Rydberg blockade on a king's graph with vacancies (22 atoms), at detuning Δ = 1

22 atoms sit on a square grid of spacing 1 (dots are empty):
  1  .  .  2  .  3
  4  .  5  6  7  8
  9 10 11 12 13  .
 14  . 15 16  . 17
 18 19 20  . 21 22
A radius of 1.6 blockades 45 pairs. No such pair may be doubly excited. In units of half the Rabi frequency, H = −Σ σˣᵢ − Δk on the allowed configurations, where k counts excited atoms and Δ = 1. Bound the lowest energy E₀.

Bounds, including those on Hψ/ψ, ⟨k⟩ and the cliques' levels, are rounded outwards (lower ones down, upper ones up). Widths come from the printed bounds.

Keeping the blockade only inside the cliques {1}, {2,5,6}, {3}, {4,9,10}, {7,8,13}, {11,12,15,16}, {14,18,19}, {17,21,22}, {20} enlarges the space, which can only lower the energy. Each clique is then a superatom whose drive grows as √size, with lowest level −(1 + √(1 + 4×4))/2 > −2.562, −(1 + √(1 + 4×3))/2 > −2.303 and −(1 + √(1 + 4×1))/2 > −1.619, so E₀ ≥ −2.562 − 5×2.303 − 3×1.619 = −18.934.

Off-diagonal elements are ≤ 0, so E₀ ≥ min Hψ/ψ for any ψ > 0 (Barta). The N(k) configurations with k excitations leave at most F(k) atoms free to be excited. Take ψ = 0.86ᵏ. Then Hψ/ψ (last column) is lowest for an excited set that leaves the most free:
k | N | such a set | its free atoms | F | −k/0.86 − k − 0.86F ≥
0 | 1 | {} | {1…22} | 22 | −18.92
1 | 22 | {1} | {2,3,5…22} | 20 | −19.37
2 | 186 | {1,3} | {2,5,6,9…22} | 17 | −18.95
3 | 787 | {1,9,18} | {2,3,5,6,7,8,11,12,13,15,16,17,20,21,22} | 15 | −19.39
4 | 1804 | {1,3,9,18} | {2,5,6,11,12,13,15,16,17,20,21,22} | 12 | −18.98
5 | 2245 | {1,2,3,9,18} | {11,12,13,15,16,17,20,21,22} | 9 | −18.56
6 | 1429 | {1,2,3,9,18,20} | {11,12,13,17,21,22} | 6 | −18.14
7 | 411 | {1,2,3,9,11,18,20} | {13,17,21,22} | 4 | −18.58
8 | 49 | {1,2,3,9,11,13,18,20} | {21,22} | 2 | −19.03
9 | 2 | {1,2,3,9,11,13,18,20,21} | {} | 0 | −19.47
So this ψ gives E₀ ≥ −19.47. From above, ψ = 0.85ᵏ weights the rows by N×0.7225ᵏ ≈ 1, 15.9, 97.1, 297, 492, 442, 203, 42.2, 3.64, 0.107. The unrounded weights give ⟨k⟩ ≥ 4.280, so E₀ ≤ −(1 + 2/0.85)⟨k⟩ ≤ −14.35.

Now let ψ be any function of k. Barta gives E₀ ≥ −18.62 if every ratio r(k) = ψ(k+1)/ψ(k) has F(k)r(k) ≤ 18.62 − k − k/r(k−1). Rounding each down:
  r(0) = 18.62/22 → 0.846
  r(1) = (18.62 − 1 − 1/0.846)/20 → 0.821
  r(2) = (18.62 − 2 − 2/0.821)/17 → 0.834
  r(3) = (18.62 − 3 − 3/0.834)/15 → 0.801
  r(4) = (18.62 − 4 − 4/0.801)/12 → 0.802
  r(5) = (18.62 − 5 − 5/0.802)/9 → 0.82
  r(6) = (18.62 − 6 − 6/0.82)/6 → 0.883
  r(7) = (18.62 − 7 − 7/0.883)/4 → 0.923
  r(8) = (18.62 − 8 − 8/0.923)/2 → 0.976
and finally 18.62 − 9 − 9/0.976 ≈ 0.40 ≥ 0. This is a tridiagonal eigenproblem with squared off-diagonals (k+1)F(k) = 22, 40, 51, 60, 60, 54, 42, 32, 18. Rayleigh's upper bound replaces F(k) by its mean (k+1)N(k+1)/N(k), giving 22, 2²×186/22 ≈ 33.8, 3²×787/186 ≈ 38.1, 4²×1804/787 ≈ 36.7, 5²×2245/1804 ≈ 31.1, 6²×1429/2245 ≈ 22.9, 7²×411/1429 ≈ 14.1, 8²×49/411 ≈ 7.63, 9²×2/49 ≈ 3.31.

Barta's and Rayleigh's bounds, each optimized separately, with parameters counted after symmetry and widths relative to the 6.4609 that driving provably gains below −9:
  ψ(k), from the two tridiagonal eigenvalues (9 parameters): [−18.6105, −14.4182], 65%
  a factor per excited atom (22 parameters, 0.3 s): [−17.4632, −15.4075], 32%
  × a function of k (30 parameters, 0.3 s): [−16.8583, −15.4169], 22%
  × a factor per free atom (48 parameters, 2 s): [−15.7840, −15.4542], 5.1%
  × pair factors at distance 2 in the blockade graph (103 parameters, 19 s): [−15.6231, −15.4567], 2.6%
  eigenvector (all 6936 configurations): [−15.4610, −15.4609]

Eigenvectors also give E₀ ≥ −14.1549 at Δ = 0.75 and −16.935 at 1.25. By concavity in Δ, the ground state's ⟨k⟩ lies between 4(15.4609 − 14.1549) = 5.224 and 4(16.935 − 15.4609) = 5.8964.